Using the spin of an open shell in a 2-RDM bound: 7 electrons in 6 orbitals of Ti(CO)₆⁺ with its Ti–C12 bond stretched to 4.75 Å

Ti(CO)₆⁺, octahedral at the metal, with its Ti–C12 bond stretched from 1.97 to 4.75 Å. Bond lengths in Å: C6–O7, C8–O9 1.15; Ti–C10 1.97. We keep 7 electrons in 6 localized ROHF/6-31G orbitals of the doublet, and freeze the other 98. Filled in the mean field: 1 = π(C6–O7), 2 = π(C8–O9), 3 = πy(Ti–C10). Half filled: 4 = dxz(Ti). Empty: 5 = π*(C6–O7), 6 = π*(C8–O9).

H = Σ h_pq E_pq + ½ Σ (pq|rs)(E_pq E_rs − δ_qr E_ps), where E_pq = a_p†a_q + b_p†b_q, and a and b annihilate up and down electrons. Our bounds are for this finite model, defined by these rounded integrals, with h_pq = h_qp, (pq|rs) = (qp|rs) = (rs|pq) and all others zero. Repulsion integrals under 12 were replaced by their mean field. All energies are in millihartree.
h11 = −2221, h22 = −2221, h33 = −2011, h44 = −2017, h55 = −1826, h66 = −1826, h12 = −8, h13 = −69, h15 = 27, h16 = 18, h23 = 69, h25 = 18, h26 = 27, h34 = 53, h35 = 26, h36 = −26, h45 = −23, h46 = 23, h56 = −14
(11|11) = 636, (11|22) = 95, (11|33) = 187, (11|44) = 189, (11|55) = 487, (11|66) = 118, (22|22) = 636, (22|33) = 187, (22|44) = 189, (22|55) = 118, (22|66) = 487, (33|33) = 368, (33|44) = 371, (33|55) = 258, (33|66) = 258, (44|44) = 429, (44|55) = 263, (44|66) = 263, (55|55) = 517, (55|66) = 156, (66|66) = 517
(15|15) = 132, (26|26) = 132, (34|34) = 16, (35|35) = 32, (36|36) = 32, (45|45) = 27, (46|46) = 27
(11|13) = 15, (11|14) = 40, (11|15) = −119, (11|16) = −18, (11|34) = −13, (11|35) = 58, (11|36) = 20, (11|45) = −62, (11|46) = −21, (11|56) = 12, (22|23) = −15, (22|24) = −40, (22|25) = −18, (22|26) = −119, (22|34) = −13, (22|35) = −20, (22|36) = −58, (22|45) = 21, (22|46) = 62, (22|56) = 12, (33|14) = −13, (33|15) = 36, (33|24) = 13, (33|26) = 36, (33|35) = −40, (33|36) = 40, (33|45) = 37, (33|46) = −37, (33|56) = −26, (44|14) = −14, (44|15) = 31, (44|24) = 14, (44|26) = 31, (44|35) = −45, (44|36) = 45, (44|45) = 53, (44|46) = −53, (44|56) = −32, (55|13) = 28, (55|15) = 22, (55|26) = 17, (55|34) = −19, (55|35) = 56, (55|36) = 34, (55|45) = −44, (55|46) = −34, (66|15) = 17, (66|23) = −28, (66|26) = 22, (66|34) = −19, (66|35) = −34, (66|36) = −56, (66|45) = 34, (66|46) = 44
(13|15) = 16, (13|35) = 12, (14|15) = −31, (23|26) = −16, (23|36) = 12, (24|26) = 31, (35|45) = −26, (36|46) = −26

How cheaply can we narrow the window on the energy E of the lowest doublet, and how much comes from its spin alone? The variational 2-RDM (two-electron reduced density matrix) lower bound, or bootstrap, is a semidefinite program. Its unknowns are the one- and two-body moments (expectation values), and it minimizes ⟨H⟩ under conditions that the true state meets. The moments that it finds, the minimizer, need not be those of any state. They can be taken real, and averaged over spin rotations. For an open shell, averaging over rotations makes the program smaller but the bound weaker. We start with the sum rules ⟨N⟩ = 7, ⟨E_pq N⟩ = 7⟨E_pq⟩ and ⟨S²⟩ = ¾, and with ⟨O†O⟩ ≥ 0 for every O that removes two electrons (the P condition), adds two (Q) or moves one (G). Our plan from the start is to take the state with Sz = S in place of the average over rotations. In the first step we compare that with some cheap conditions, and then we set a target for the gap. At each later step we try further conditions, going on to larger ones, up to a limit, if none gains much. We shortlist them by their results, and from that list keep the cheapest that meets the target, or else the cheapest that gains at least nine tenths as much as the best.

For orbital 1, say, α1 = a1†a1, β1 = b1†b1, α1′ = 1 − α1, n1 = E11, m1 = 2 − n1, q1 = n1 − 1, S1 is its spin, and s1 and d1 project on single and double occupation. A configuration lists the number of electrons in each orbital. The upper bound comes from a truncated configuration-interaction (CI) trial state, here CISD (up to two electrons moved from 222100), at −9964.80. Its main configurations, with their weights rounded down, are 222100 95.7%, 022120 1.5%, 202102 1.5%, 122110 0.18%, 212101 0.18%, 022210 0.13%. We build several such states with the help of full CI, which is affordable here, and pick one with a small error. Full CI also guides the search, by showing how much is left to gain. Numbers are computed in floating point unless they are called proved. Proved bounds are rounded outwards. Unproved energies and gains can be off by 1 in their last digit, as we round them so that they add up. Working uses the printed numbers, an expectation value given without working uses the unrounded moments, and a 0 may be a small number rounded.

Step 1. P, Q and G give −9973.44, which leaves a gap of 8.64. We show a few of the moments, rounded, in units of 10⁻⁴. We mostly pick ones that differ a lot from the trial state's, or that a test below depends on.
moment | meaning | trial state | minimizer
m3 | holes in πy(Ti–C10) | 70 | 487
s4 | dxz(Ti) singly occupied | 9947 | 9596
m2n6 | holes in π(C8–O9) times electrons in π*(C8–O9) | 672 | 953
m3n6 | holes in πy(Ti–C10) times electrons in π*(C8–O9) | 62 | 467
n5n6 | electrons in π*(C6–O7) times electrons in π*(C8–O9) | 2 | 556
E51² | a pair from π(C6–O7) to π*(C6–O7) | −2441 | −2726
E62² | a pair from π(C8–O9) to π*(C8–O9) | −2441 | −2726
Against the trial state, the minimizer changes the terms of H that move no electrons by +24.2. Among the others, it saves most on moving a pair from π(C6–O7) to π*(C6–O7) (−3.8), then a pair from π(C8–O9) to π*(C8–O9) (−3.8), then an electron from dxz(Ti) to π*(C6–O7) (−2.7).

To find the numbered tests, we scan thousands of simple inequalities and equations at the minimizer, and pick a few that it breaks, favouring short ones with a large estimated gain.

Erdahl's T1 condition is ⟨O†O + OO†⟩ ≥ 0 for any sum O of products of three annihilators. The three-body terms cancel.
(1) This tests the amplitude for moving an electron from πy(Ti–C10) to π*(C8–O9) with the T1 operators u = a2b3a6, v = a2b4a6 and w = a2a6b6, writing (u,v) for ⟨u†v + vu†⟩.
(u,u) = ⟨α2β3α6 + α2′β3′α6′⟩ = ⟨½ n6 + ¼ m2m3 − ¼ m2n6 − ¼ m3n6 − ⅓ S2·S3 + ⅓ S2·S6 − ⅓ S3·S6⟩ = ½(602) + ¼(225) − ¼(953) − ¼(467) − ⅓(−6) + ⅓(−18) − ⅓(0) = −1.75, which is already impossible
(v,v) = ⟨α2β4α6 + α2′β4′α6′⟩ = ⟨¼ m2 + ¼ n6 − ¼ m2q4 − ¼ m2n6 + ¼ q4n6 − ⅓ S2·S4 + ⅓ S2·S6 − ⅓ S4·S6⟩ = ¼(517) + ¼(602) − ¼(135) − ¼(953) + ¼(24) − ⅓(−3) + ⅓(−18) − ⅓(−6) = 10.75
(w,w) = ⟨α2α6β6 + α2′α6′β6′⟩ = ⟨½ m2 + d6 − ½ m2n6⟩ = ½(517) + 277 − ½(953) = 59
(u,v) = ⟨−b4†b3α2′ + b4†b3α6⟩ = ⟨−⅓ E43m2 + ⅓ E43n6 + ⅙ E42E23 + ⅙ E63E46⟩ = −⅓(125) + ⅓(214) + ⅙(83) + ⅙(−155) ≈ 17.7
(u,w) = ⟨b6†b3α2′ − b6†b3α6⟩ = ⟨−½ E63n6 + ⅓ E63m2 − ⅙ E62E23⟩ = −½(54) + ⅓(−63) − ⅙(−18) = −45
(v,w) = ⟨b6†b4α2′ − b6†b4α6⟩ = ⟨−½ E64n6 + ⅓ E64m2 − ⅙ E62E24⟩ = −½(−18) + ⅓(120) − ⅙(71) ≈ 37
For O = 3u − 2v + 2w, (O,O) = 9(−1.75) + 4(10.75) + 4(59) − 12(17.7) + 12(−45) − 8(37) ≈ −785, which is impossible. The trial state gives 71.

T2 is like T1, but for products of a creator followed by two annihilators.
(2) This tests the amplitude for moving a pair from π*(C6–O7) to π*(C8–O9) with the T2 operators u = E56a2, v = E52a6 and w = E65a2.
(u,u) = ⟨n6 + ½ m2n5 − ½ m2n6 − ½ n5n6 − 2 S5·S6⟩ = 602 + ½(315) − ½(953) − ½(556) − 2(5) = −5, which is already impossible
(v,v) = ⟨n6 + ½ m2n5 − ½ m2n6 − ½ n5n6 − 2 S2·S5⟩ = 602 + ½(315) − ½(953) − ½(556) − 2(1) = 3
(w,w) = ⟨n5 − ½ m2n5 + ½ m2n6 − ½ n5n6 − 2 S5·S6⟩ = 602 − ½(315) + ½(953) − ½(556) − 2(5) = 633
(u,v) = ⟨−½ n6 − ¼ m2n5 + ¼ m2n6 + ¼ n5n6 + S2·S5 − S2·S6 + S5·S6⟩ = −½(602) − ¼(315) + ¼(953) + ¼(556) + 1 − (−18) + 5 = 21.5
(u,w) = ⟨E65²⟩ = 167
(v,w) = ⟨−½ E65²⟩ = −½(167) = −83.5
For O = 3u − v − w, (O,O) = 9(−5) + 3 + 633 − 6(21.5) − 6(167) + 2(−83.5) = −707, which is impossible. The trial state gives 1054.

T2′ extends T2 by letting each of its two squares add its own single annihilators, on any of the same orbitals, to O. Braces limit O to some orbitals. Three sets in braces give the orbitals for each of O's three factors. Doublet or quartet limits O to that spin.
A condition's cost is its number of Lagrange multipliers: one for an equation or inequality, and r(r + 1)/2 for each spin block with r rows, which makes 2034 for P, Q and G. Its least eigenvalue is that of its matrix at the current minimizer, in the moments' units, with a row for each distinct product of operators. Its gain is the rise in the bound when we add it and solve again.
Instead of averaging over rotations, we can take the member |ψ⟩ of the multiplet with Sz = S. Its up and down moments are then separate unknowns, the sum rules say that N↑ − 4, N↓ − 3 and S₊ = Σ a_p†b_p annihilate it, and each block has one change in Sz instead of one spin.
To search for good orbitals for a type of condition, we estimate the gains of many choices, solve with up to three of the most promising, and list the best. Other candidates may just take the orbitals of a numbered test. In all we solve with 16 conditions, and list 9.
condition | cost | least eigenvalue | gain
(1) alone | 1 | – | 0.51
(1) with any coefficients | 6 | −47 | 0.53
T2 on {5,6}†{2}{5,6} | 46 | −33 | 0.15
T2 on {2,5,6} | 423 | −70 | 0.48
quartet T2 on {2,3,4,5,6}†{1,5,6}{2,5,6} | 465 | −91 | 1.52
T1 on {1,3,4,5,6} | 875 | −99 | 2.84
T2 on {4,5,6}†{2,6}{2,3,4,5,6} | 1407 | −104 | 1.51
T2′ on {1,4,5,6}†{1,5}{1,3,4,5} | 1921 | −109 | 2.01
P, Q and G for Sz = S | 5772 | – | 3.38
Taking Sz = S gains most in this table, but we put a low cap on the others' cost. Adding all of T1 instead would gain 5.34 at a cost of 2695. As planned, we take Sz = S from now on, and the gap falls to 5.26. We set a target of 1.5.

Step 2.
moment | meaning | trial state | minimizer
m3 | holes in πy(Ti–C10) | 70 | 369
m2n6 | holes in π(C8–O9) times electrons in π*(C8–O9) | 672 | 867
α3 − β3 | spin density of πy(Ti–C10) | 24 | 222
α4 − β4 | spin density of dxz(Ti) | 9943 | 9650
E51² | a pair from π(C6–O7) to π*(C6–O7) | −2441 | −2631

The negative eigenvalues of the whole T1 matrix, over spin orbitals, add up to −1632 in those units, with most weight on products of the orbitals 135 (7%), 236 (7%), 145 (5%) and 246 (5%). Those of T2 add up to −7844, led by 5†15 (3%), 6†26 (3%), 5†26 (2%) and 6†15 (2%).

(3) This tests the amplitude for moving an electron from πy(Ti–C10) to π*(C8–O9) with the T1 operators u = a2b3a6, v = a2a6b6 and w = a2a3b3.
(u,u) = ⟨α2β3α6 + α2′β3′α6′⟩ = ⟨α6 + α2′β3′ − α2′α6 − β3′α6⟩ = 299 + 55 − 222 − 123 = 9
(v,v) = ⟨α2α6β6 + α2′α6′β6′⟩ = ⟨α2′ − α2′α6 − α2′β6 + α6β6⟩ = 226 − 222 − 197 + 237 = 44
(w,w) = ⟨α2α3β3 + α2′α3′β3′⟩ = ⟨1 − α2′ − α3′ − β3′ + α2′α3′ + α2′β3′ + α3′β3′⟩ = 10000 − 226 − 74 − 296 + 27 + 55 + 67 = 9553
(u,v) = ⟨b6†b3α2′ − b6†b3α6⟩ = −11 − 30 = −41
(u,w) = ⟨−a6†a3 + a6†a3α2′ + a6†a3β3′⟩ = −(−51) + (−6) + 10 = 55
(v,w) = ⟨a6†b6†b3a3⟩ = −539
For O = 20u + 18v + w, (O,O) = 400(9) + 324(44) + 9553 + 720(−41) + 40(55) + 36(−539) = −19315, which is impossible. The trial state gives 5897.

We can ask that a few orbitals have a positive reduced density matrix, with only the electron numbers and spins that the other orbitals can complete. Its higher moments are new unknowns, shared with any other condition on those orbitals. Spin-resolved P, Q and G count only the part of O|ψ⟩ whose spin equals its Sz = M ≥ 0. With O′ = [S₊, O] and O″ = [S₊, O′], its squared norm is ⟨O†O⟩ − ⟨O′†O′⟩/(2M + 2) + ⟨O″†O″⟩/(2(2M + 2)(2M + 3)). The quadrupole sum rules say that all two-body operators of spin 2 have zero expectation in a doublet.
We solve with 14 conditions, and list 10.
condition | cost | least eigenvalue | gain
T1 on {2}{3,6}{3,6} | 32 | −34 | 0.27
quadrupole sum rules | 120 | – | 0.22
density matrix of {2,3,6} | 218 | – | 0.58
T1 on {1,3,4,5} | 620 | −65 | 1.48
spin-resolved P | 786 | −9.3 | 0.10
spin-resolved Q | 786 | −9.1 | 0.03
density matrices of {1,3,5}, {1,4,5}, {2,3,6} and {2,4,6} | 872 | – | 1.82
T2 on {1,4,5} | 1422 | −39 | 0.30
T1 on {4,6}{2,3,4}{2,4,5,6} | 1422 | −69 | 1.35
spin-resolved G | 3294 | −27 | 0.31
We keep the density matrices of {1,3,5}, {1,4,5}, {2,3,6} and {2,4,6}, and the gap falls to 3.44.

Step 3.
moment | meaning | trial state | minimizer
m3 | holes in πy(Ti–C10) | 70 | 211
m1n5 | holes in π(C6–O7) times electrons in π*(C6–O7) | 672 | 814
α3 − β3 | spin density of πy(Ti–C10) | 24 | 112
α4 − β4 | spin density of dxz(Ti) | 9943 | 9792
E51² | a pair from π(C6–O7) to π*(C6–O7) | −2441 | −2605

The negative eigenvalues of T1 add up to −618, led by 345 (7%), 346 (7%), 135 (6%) and 236 (6%). Those of T2 add up to −3052, led by 5†15 (3%), 6†26 (3%), 3†15 (3%) and 3†26 (3%).

(4) In a doublet, the spins of πy(Ti–C10) and dxz(Ti) are correlated equally along every axis, since 3 S3z S4z − S3·S4 has spin 2, which can't couple ½ to ½.
⟨3 S3z S4z − S3·S4⟩ = ⟨−½ α3′α4 + ½ β3′α4 + ½ α3′β4 + a3†b4†b3a4 − ½ β3′β4⟩ = −½(42) + ½(114) + ½(24) + 1 − ½(111) = −6.5, which is impossible.

(5) This tests the amplitude for moving two electrons from πy(Ti–C10) and dxz(Ti) to π*(C6–O7) with the T1 operators u = b1a5b5, v = b1b4a5, w = b1a3b3 and x = b1b3a4.
(u,u) = ⟨β1α5β5 + β1′α5′β5′⟩ = ⟨β1′ − β1′α5 − β1′β5 + α5β5⟩ = 27
(v,v) = ⟨β1β4α5 + β1′β4′α5′⟩ = ⟨β1′ − β1′β4 − β1′α5 + β4α5⟩ = 25
(w,w) = ⟨β1α3β3 + β1′α3′β3′⟩ = ⟨1 − β1′ − α3′ − β3′ + β1′α3′ + β1′β3′ + α3′β3′⟩ = 9649
(x,x) = ⟨β1β3α4 + β1′β3′α4′⟩ = ⟨α4 + β1′β3′ − β1′α4 − β3′α4⟩ = 9652
(u,v) = ⟨b5†b4β1′ − b5†b4α5⟩ = −19
(u,w) = ⟨a5†b5†b3a3⟩ = −427
(u,x) = ⟨−a5†b5†b3a4⟩ = −457
(v,w) = ⟨−a5†b4†b3a3⟩ = 35
(v,x) = ⟨a5†b4†b3a4⟩ = 131
(w,x) = ⟨−a4†a3 + a4†a3β1′ + a4†a3β3′⟩ = 18
For O = 20u + 6v + w + x, (O,O) = 400(27) + 36(25) + 9649 + 9652 + 240(−19) + 40(−427) + 40(−457) + 12(35) + 12(131) + 2(18) = −6891, which is impossible. The trial state gives 3972.

We solve with 14 conditions, and list 11.
condition | cost | least eigenvalue | gain
(5) with any coefficients | 10 | −17 | 0.16
T2 on {3,4} | 116 | −3.0 | 0.01
quadrupole sum rules | 120 | – | 0.10
T1 on {2}{3,6}{3,4,6} | 144 | −22 | 0.48
density matrix of {3,4,5} | 218 | – | 0.11
T1 on {1,3,4,5} | 620 | −26 | 0.65
T1 on {2,3,4,6} | 620 | −26 | 0.65
spin-resolved Q | 786 | −5.8 | 0.05
spin-resolved P | 786 | −2.2 | 0.02
density matrices of {1,5,6}, {2,3,4}, {3,4,5} and {3,4,6} | 872 | – | 0.36
spin-resolved G | 3294 | −14 | 0.14
We keep T1 on {1,3,4,5}, and the gap falls to 2.79.

Step 4.
moment | meaning | trial state | minimizer
m2n6 | holes in π(C8–O9) times electrons in π*(C8–O9) | 672 | 803
n5n6 | electrons in π*(C6–O7) times electrons in π*(C8–O9) | 2 | 188
α3 − β3 | spin density of πy(Ti–C10) | 24 | 88
α4 − β4 | spin density of dxz(Ti) | 9943 | 9836
E62² | a pair from π(C8–O9) to π*(C8–O9) | −2441 | −2597
Against the trial state, the minimizer changes the terms of H that move no electrons by +9.42. Among the others, it saves most on moving a pair from π(C8–O9) to π*(C8–O9) (−2.06), then a pair from π(C6–O7) to π*(C6–O7) (−1.94), then an electron from π*(C6–O7) to π*(C8–O9) (−1.02).

The negative eigenvalues of T1 add up to −460, led by 346 (8%), 345 (7%), 266 (6%) and 125 (6%). Those of T2 add up to −2409, led by 3†26 (4%), 6†26 (3%), 5†15 (3%) and 6†15 (3%).

(6) This tests the amplitude for moving two electrons from πy(Ti–C10) and dxz(Ti) to π*(C8–O9) with the T1 operators u = b2a6b6, v = b2b4a6, w = b2a3b3 and x = b2b3a4.
(u,u) = ⟨β2α6β6 + β2′α6′β6′⟩ = ⟨β2′ − β2′α6 − β2′β6 + α6β6⟩ = 26
(v,v) = ⟨β2β4α6 + β2′β4′α6′⟩ = ⟨β2′ − β2′β4 − β2′α6 + β4α6⟩ = 27
(w,w) = ⟨β2α3β3 + β2′α3′β3′⟩ = ⟨1 − β2′ − α3′ − β3′ + β2′α3′ + β2′β3′ + α3′β3′⟩ = 9685
(x,x) = ⟨β2β3α4 + β2′β3′α4′⟩ = ⟨α4 + β2′β3′ − β2′α4 − β3′α4⟩ = 9686
(u,v) = ⟨b6†b4β2′ − b6†b4α6⟩ = 17
(u,w) = ⟨a6†b6†b3a3⟩ = −415
(u,x) = ⟨−a6†b6†b3a4⟩ = −433
(v,w) = ⟨−a6†b4†b3a3⟩ = −39
(v,x) = ⟨a6†b4†b3a4⟩ = −121
(w,x) = ⟨−a4†a3 + a4†a3β2′ + a4†a3β3′⟩ = 15
For O = 20u − 5v + w + x, (O,O) = 400(26) + 25(27) + 9685 + 9686 − 200(17) + 40(−415) + 40(−433) − 10(−39) − 10(−121) + 2(15) = −5244, which is impossible. The trial state gives 3891.

We solve with 14 conditions, and list 11.
condition | cost | least eigenvalue | gain
T1 on {4,5,6} | 92 | −6.7 | 0.01
quadrupole sum rules | 120 | – | 0.07
T1 on {2}{3,6}{3,4,6} | 144 | −19 | 0.43
density matrix of {3,4,6} | 218 | – | 0.08
T1 on {3,6}{2,3,4}{2,4,6} | 526 | −23 | 0.56
T1 on {2,3,4,6} | 620 | −23 | 0.57
spin-resolved Q | 786 | −4.3 | 0.04
spin-resolved P | 786 | −2.7 | 0.02
density matrices of {1,3,4}, {2,3,4}, {3,4,5} and {3,4,6} | 872 | – | 0.16
T2 on {2,3,4} | 1422 | −8.8 | 0.03
spin-resolved G | 3294 | −9.1 | 0.11
We keep T1 on {3,6}{2,3,4}{2,4,6}, and the gap falls to 2.23.

Step 5.
moment | meaning | trial state | minimizer
n5n6 | electrons in π*(C6–O7) times electrons in π*(C8–O9) | 2 | 156
α3 − β3 | spin density of πy(Ti–C10) | 24 | 69
α4 − β4 | spin density of dxz(Ti) | 9943 | 9874
E43 | an electron from πy(Ti–C10) to dxz(Ti) | −228 | −348
E51² | a pair from π(C6–O7) to π*(C6–O7) | −2441 | −2582

The negative eigenvalues of T1 add up to −340, led by 345 (8%), 346 (8%), 256 (8%) and 156 (7%). Those of T2 add up to −2003, led by 6†26 (3%), 5†15 (3%), 3†26 (3%) and 5†56 (3%).

(7) This tests the amplitude for moving an electron from dxz(Ti) to π*(C8–O9) with the T1 operators u = a3b4b5, v = a3b5b6, w = a4b4b5 and x = a4b5b6.
(u,u) = ⟨α3β4β5 + α3′β4′β5′⟩ = ⟨α3′ − α3′β4 − α3′β5 + β4β5⟩ = 10
(v,v) = ⟨α3β5β6 + α3′β5′β6′⟩ = ⟨α3′ − α3′β5 − α3′β6 + β5β6⟩ = 24
(w,w) = ⟨α4β4β5 + α4′β4′β5′⟩ = ⟨1 − α4 − β4 − β5 + α4β4 + α4β5 + β4β5⟩ = 13
(x,x) = ⟨α4β5β6 + α4′β5′β6′⟩ = ⟨1 − α4 − β5 − β6 + α4β5 + α4β6 + β5β6⟩ = 26
(u,v) = ⟨b6†b4α3′ − b6†b4β5⟩ = −18
(u,w) = ⟨−a4†a3 + a4†a3β4 + a4†a3β5⟩ = 2
(u,x) = ⟨−a4†b6†b4a3⟩ = 6
(v,w) = ⟨−a3†b6†b4a4⟩ = 3
(v,x) = ⟨−a4†a3 + a4†a3β5 + a4†a3β6⟩ = 9
(w,x) = ⟨b6†b4 − b6†b4α4 − b6†b4β5⟩ = −20
For O = u + v − w − x, (O,O) = 10 + 24 + 13 + 26 + 2(−18) − 2(2) − 2(6) − 2(3) − 2(9) + 2(−20) = −43, which is impossible. The trial state gives 26.6.

We solve with 19 conditions, and list 12. From a long list like this one we also drop some at random, but never the best of all.
condition | cost | least eigenvalue | gain
(7) with any coefficients | 10 | −11 | 0.02
T1 on {4,5,6} | 92 | −2.9 | 0.00
quadrupole sum rules | 120 | – | 0.05
density matrix of {3,5,6} | 218 | – | 0.17
T1 on {4,6}{3,4,5}{4,5,6} | 440 | −15 | 0.12
T1 on {2,3,4,6} | 620 | −0.87 | 0.01
spin-resolved Q | 786 | −3.1 | 0.03
spin-resolved P | 786 | −3.3 | 0.00
density matrices of {2,3,4}, {3,4,5}, {3,4,6} and {3,5,6} | 872 | – | 0.21
T1 on {2,3,4,5,6} | 2660 | −28 | 0.44
spin-resolved G | 3294 | −7.8 | 0.08
T2 on {3,5}†{3,4,5}{1,3,4,6} | 3764 | −13 | 0.07
The last addition has cut the gain of T1 on {2,3,4,6} from 0.57 to 0.01. We keep T1 on {2,3,4,5,6}, and the gap falls to 1.79.

Step 6.
moment | meaning | trial state | minimizer
m1n6 | holes in π(C6–O7) times electrons in π*(C8–O9) | 3 | 123
n5n6 | electrons in π*(C6–O7) times electrons in π*(C8–O9) | 2 | 141
α3 − β3 | spin density of πy(Ti–C10) | 24 | 53
α4 − β4 | spin density of dxz(Ti) | 9943 | 9899
E51² | a pair from π(C6–O7) to π*(C6–O7) | −2441 | −2577

The negative eigenvalues of T1 add up to −137, led by 135 (13%), 246 (9%), 156 (8%) and 115 (7%). Those of T2 add up to −1041, led by 5†15 (4%), 5†56 (3%), 6†26 (3%) and 3†15 (3%).

We solve with 11 conditions, and list 9.
condition | cost | least eigenvalue | gain
quadrupole sum rules | 120 | – | 0.03
spin-resolved Q | 786 | −2.7 | 0.02
spin-resolved P | 786 | −0.83 | 0.00
density matrices of {1,2,6}, {1,5,6}, {3,4,5} and {3,4,6} | 872 | – | 0.09
T2 on {3,4,5} | 1422 | −1.8 | 0.00
T1 on {1,3,4,5,6} | 2660 | −11 | 0.19
spin-resolved G | 3294 | −3.0 | 0.04
all of T1 | 8610 | −15 | 0.37
T2′ on {1,2,5,6}†{1,2,5}{1,2,5,6} | 9156 | −9.0 | 0.04
We keep all of T1, and the gap falls to 1.42.

That meets the target. All three spin-resolved conditions and the quadrupole sum rules, in place of our additions, would leave 4.58. Leaving out each addition in turn would lose 0.05, 0.00, 0.00, 0.00 and 0.37. So T1 on {2,3,4,5,6}, the costliest that the target can spare, could now be dropped, which would save 2660 and leave a gap of 1.42. For comparison, P, Q and G for Sz = S would leave 1.47 with all of T1 at a cost of 8610, or 0.92 with all of T2′ at a cost of 109632.

For the conditions that we kept, the Lagrange multipliers write H as a constant plus terms with nonnegative expectation values (a sum-of-squares certificate, too long to print). Rounding them and the trial state, checking in exact arithmetic and rounding the result outwards proves −9966.22 ≤ E ≤ −9964.80.
Evaluating the certificate in the trial state shows where the remaining gap is, rounded so as to add up: 0.07 in P, 0.34 in Q, 0.62 in G, 0.11 in the density matrices of {1,3,5}, {1,4,5}, {2,3,6} and {2,4,6} and 0.28 in all of T1. The other conditions have under 0.01 each. Full CI gives −9965.70, so 0.90 of the gap is the trial state's own error.